Quantum Max Cut on a gyroelongated square bipyramid, with weights

On 10 qubits, hᵢⱼ = (1 − SWAPᵢⱼ)/2 projects on a singlet. Bound the top eigenvalue λ of Σ w hᵢⱼ over the 24 edges:
w = 2 on 1–2, 1–4, 2–3, 3–4, 5–6, 5–8, 6–7, 7–8
w = 1 on 1–5, 1–6, 1–9, 2–6, 2–7, 2–9, 3–7, 3–8, 3–9, 4–5, 4–8, 4–9, 5–10, 6–10, 7–10, 8–10

Bounds are rounded outwards (lower ones down, upper ones up). Percentages come from the printed bounds, and the share of λ that the matching achieves is rounded down.

Any state's score bounds λ from below. A maximum cut, {1,3,6,8,9,10} | {2,4,5,7}, misses 1–6, 1–9, 2–7, 3–8, 3–9, 4–5, 6–10, 8–10, and scores 24/2 as a product state. Singlets on the matching 1–4, 2–3, 5–8, 6–7 leave 1/4 on the other edges, and score 8 + 24/4 = 14.

From above, a star of d edges has Σh ≤ (d+1)/2, so the positive parts of 2⟨h⟩ − 1 form a fractional matching. Its dual, yᵢ + yⱼ ≥ w with y = 1 on {1…8} (0 elsewhere), gives λ ≤ (32 + 8)/2 = 20.

Squares of Hermitian operators are nonnegative, and expand by h² = h and {hᵢⱼ, hᵢₖ} = (hᵢⱼ + hᵢₖ − hⱼₖ)/2. Images are under the 16 symmetries generated by (2 4)(5 6)(7 8), (1 2)(3 4)(5 7) and (1 5 4 8 3 7 2 6)(9 10).
  (9 − 5(h₁,₂ + h₁,₄) − (h₁,₅ + h₁,₆) − 3h₁,₉)² = 81 − 40(h₁,₂ + h₁,₄) − 10(h₁,₅ + h₁,₆) − 27h₁,₉ − 12.5h₂,₄ − 2.5(h₂,₅ + h₂,₆ + h₄,₅ + h₄,₆) − 7.5(h₂,₉ + h₄,₉) − 0.5h₅,₆ − 1.5(h₅,₉ + h₆,₉), weight 2, 8 images
  (10 − 5(h₁,₂ + h₁,₄) − 2(h₁,₅ + h₁,₆) − 3h₁,₉)² = 100 − 45(h₁,₂ + h₁,₄) − 21(h₁,₅ + h₁,₆) − 30h₁,₉ − 12.5h₂,₄ − 5(h₂,₅ + h₂,₆ + h₄,₅ + h₄,₆) − 7.5(h₂,₉ + h₄,₉) − 2h₅,₆ − 3(h₅,₉ + h₆,₉), weight 5, 8 images
The weighted sum is ≥ 0, with constant 8×2×81 + 8×5×100 = 5296. Dropping non-edges, each coefficient of −h should reach 310w:
  8 edges like 1–2: 2×2×40 + 2×0.5 + 2×5×45 + 5×2 = 621
  8 edges like 1–5: 2×2×10 + 2×2×2.5 + 2×5×21 + 2×5×5 = 310
  8 edges like 1–9: 2×27 + 2×2×7.5 + 5×30 + 2×5×7.5 = 309, short by 1 each
Since h ≤ 1, λ ≤ (5296 + 8)/310 < 17.1097.

Diagonalization certifies 16.05132 ≤ λ ≤ 16.05133. Measured from the lower end, the stars are 25% off and these squares 6.6%. At level k of a hierarchy, a semidefinite program finds the best sum of squares of degree-k polynomials in Paulis or swaps:
  Pauli level 1 (7 moments): λ ≤ 20.5001, 28% off
  swap level 1 (63 moments): λ ≤ 16.3250, 1.7% off
  Pauli level 2 (63 moments, 0.1 s): λ ≤ 16.1172, 0.41% off
  swap level 1 plus products of two edges (324 moments, 0.9 s): λ ≤ 16.05133, <0.001% off

Uncertified ⟨h⟩ at swap level 1 (in brackets, the top eigenstate), for one edge of each symmetry class: 0.72 (0.75) on 1–2, 0.29 (0.26) on 1–5, 0.31 (0.25) on 1–9. The relaxation puts 4.135 on the 10 pairs within {1,2,3,4,9}, where a total spin ≥ 1/2 allows (5 − 1)(5 + 3)/8 = 4. That constraint with its symmetry images gives 16.1290, closing 72% of the gap. Summed before rounding, the relaxation puts 4.103 on 1–2, 1–4, 1–9, 2–3, 2–9, 3–4, 3–9, 4–9 (unweighted), whose top eigenvalue is ≈ 4.000. That constraint with its symmetry images gives 16.1900, closing 49% of the gap.

Total spin 5 scores 0. For each lower total spin S, the top eigenvalue, and its bound from swap level 1 with ⟨hS²⟩ = S(S+1)⟨h⟩ imposed:
  S = 4, irrep [9,1], dimension 10 − 1 = 9: 5.5; bound 5.687
  S = 3, irrep [8,2], dimension 45 − 10 = 35: x/2 ≈ 10.562, where x² − 34x + 272 = 0; bound 10.653
  S = 2, irrep [7,3], dimension 120 − 45 = 75: 13.562; bound 14.058
  S = 1, irrep [6,4], dimension 210 − 120 = 90: 16.049; bound 16.095
  S = 0, irrep [5,5], dimension 252 − 210 = 42: 16.051; bound 16.260
Only S = 0 and 1 have bounds reaching λ.

By the printed squares alone, the matching achieves 14/17.1097 ≥ 81.8% of λ.